Smearing bounds for an electron gas in three bands

Point charges Z fill space on a rigid background of charge density −3/(4πr_s³), with Coulomb forces, in Hartree units. We bound the ground-state energy per particle, ε, at r_s = 0.2, 1, 5 and 20.

Species | Fixed share | Z | Principal masses | Statistics
A | 0.5 | 1 | 1, 1, 20 | Fermi, four flavours
B | 0.4 | 1 | 3 | Fermi, two flavours
C | 0.1 | 1 | 8 | Fermi, four flavours

Bounds are rounded outwards (lower ones down, upper ones up), and each species' trial energy is rounded up. Gaps come from the printed numbers.

Following Lieb and Narnhofer, smear each charge over a radius R, with a share Q(y) of it within yR. By Newton's theorem that lowers the repulsion, and with the self-energies Z²α/R added the electrostatic energy is positive. Here α = (1 + ∫₀¹Q²/y² dy)/2. The background costs ZβR²/(2r_s³) more, with β = ∫₀¹y² dQ. The best R = r_s∛(Zα/β) bounds the potential energy by −cZ^(5/3)/r_s, where c = (3/2)∛(α²β).

(a) The density ∝ (1 + 5y³)(1 − y³)/y has Q = (20/27)y² + (32/27)y⁵ − (25/27)y⁸, so Q²/y² = (400/729)y² + (1280/729)y⁵ + (8/243)y⁸ − (1600/729)y¹¹ + (625/729)y¹⁴. Then 2α = 1 + 400/2187 + 640/2187 + 8/2187 − 400/2187 + 125/2187 = 2960/2187, and β = 10/27 + 160/189 − 20/27 = 10/21. So ∛(α/β) = 1.124 and c ≤ 0.9029.

(b) The density ∝ y³(1 − y)³ has Q = 84y⁶ − 216y⁷ + 189y⁸ − 56y⁹, so Q²/y² = 7056y¹⁰ − 36288y¹¹ + 78408y¹² − 91056y¹³ + 59913y¹⁴ − 21168y¹⁵ + 3136y¹⁶. Then 2α = 1 + 7056/11 − 3024 + 78408/13 − 6504 + 19971/5 − 1323 + 3136/17 = 18351/12155, and β = 63 − 168 + 756/5 − 504/11 = 21/55. So ∛(α/β) = 1.255 and c ≤ 0.9022.

(c) The density ∝ y²(1 + y³)(1 − y) has Q = (72/17)y⁵ − (60/17)y⁶ + (45/17)y⁸ − (40/17)y⁹, so Q²/y² = (5184/289)y⁸ − (8640/289)y⁹ + (3600/289)y¹⁰ + (6480/289)y¹¹ − (11160/289)y¹² + (4800/289)y¹³ + (2025/289)y¹⁴ − (3600/289)y¹⁵ + (1600/289)y¹⁶. Then 2α = 1 + 576/289 − 864/289 + 3600/3179 + 540/289 − 11160/3757 + 2400/2023 + 135/289 − 225/289 + 1600/4913 = 6071427/4917913, and β = 360/119 − 45/17 + 36/17 − 360/187 = 747/1309. So ∛(α/β) = 1.027 and c ≤ 0.9020.

The uniform ball has α = β = 3/5 and c = 9/10, the best of these. Ideal Fermi seas, with the masses' geometric mean, bound the kinetic energy by (0.5 × 0.16154 + 0.4 × 0.19995 + 0.1 × 0.018746)/r_s² = 0.16262/r_s². From above, fermions take the best of a Fermi sea, a polarized one and a polarized determinant of Gaussians on a bcc lattice. The species are either mixed but independent, or apart in neutral domains, and the table has each one's energy per particle.

r_s | 0.2 | 1 | 5 | 20
ε ≥, (a) | −0.449 | −0.7403 | −0.1741 | −0.04474
ε ≥, (b) | −0.446 | −0.7396 | −0.1740 | −0.04471
ε ≥, (c) | −0.445 | −0.7394 | −0.1739 | −0.04470
ε ≥, uniform balls | −0.435 | −0.7374 | −0.1735 | −0.04460
A mixed | 2.830 (sea) | −0.0802 (sea) | −0.0643 (crystal) | −0.02572 (crystal)
B mixed | 3.311 (sea) | −0.1376 (sea) | −0.0831 (crystal) | −0.02687 (crystal)
C mixed | −0.375 (sea) | −0.2489 (crystal) | −0.0681 (crystal) | −0.01891 (crystal)
ε ≤, mixed | 2.702 | −0.1200 | −0.0722 | −0.02549
A apart | 4.888 (sea) | −0.0482 (sea) | −0.0708 (polarized) | −0.03094 (crystal)
B apart | 6.918 (sea) | −0.0898 (sea) | −0.1021 (crystal) | −0.03510 (crystal)
C apart | 0.358 (sea) | −0.3662 (crystal) | −0.1317 (crystal) | −0.03884 (crystal)
ε ≤, apart | 5.247 | −0.0966 | −0.0894 | −0.03339
best gap/(0.9/r_s) | 70% | 69% | 47% | 25%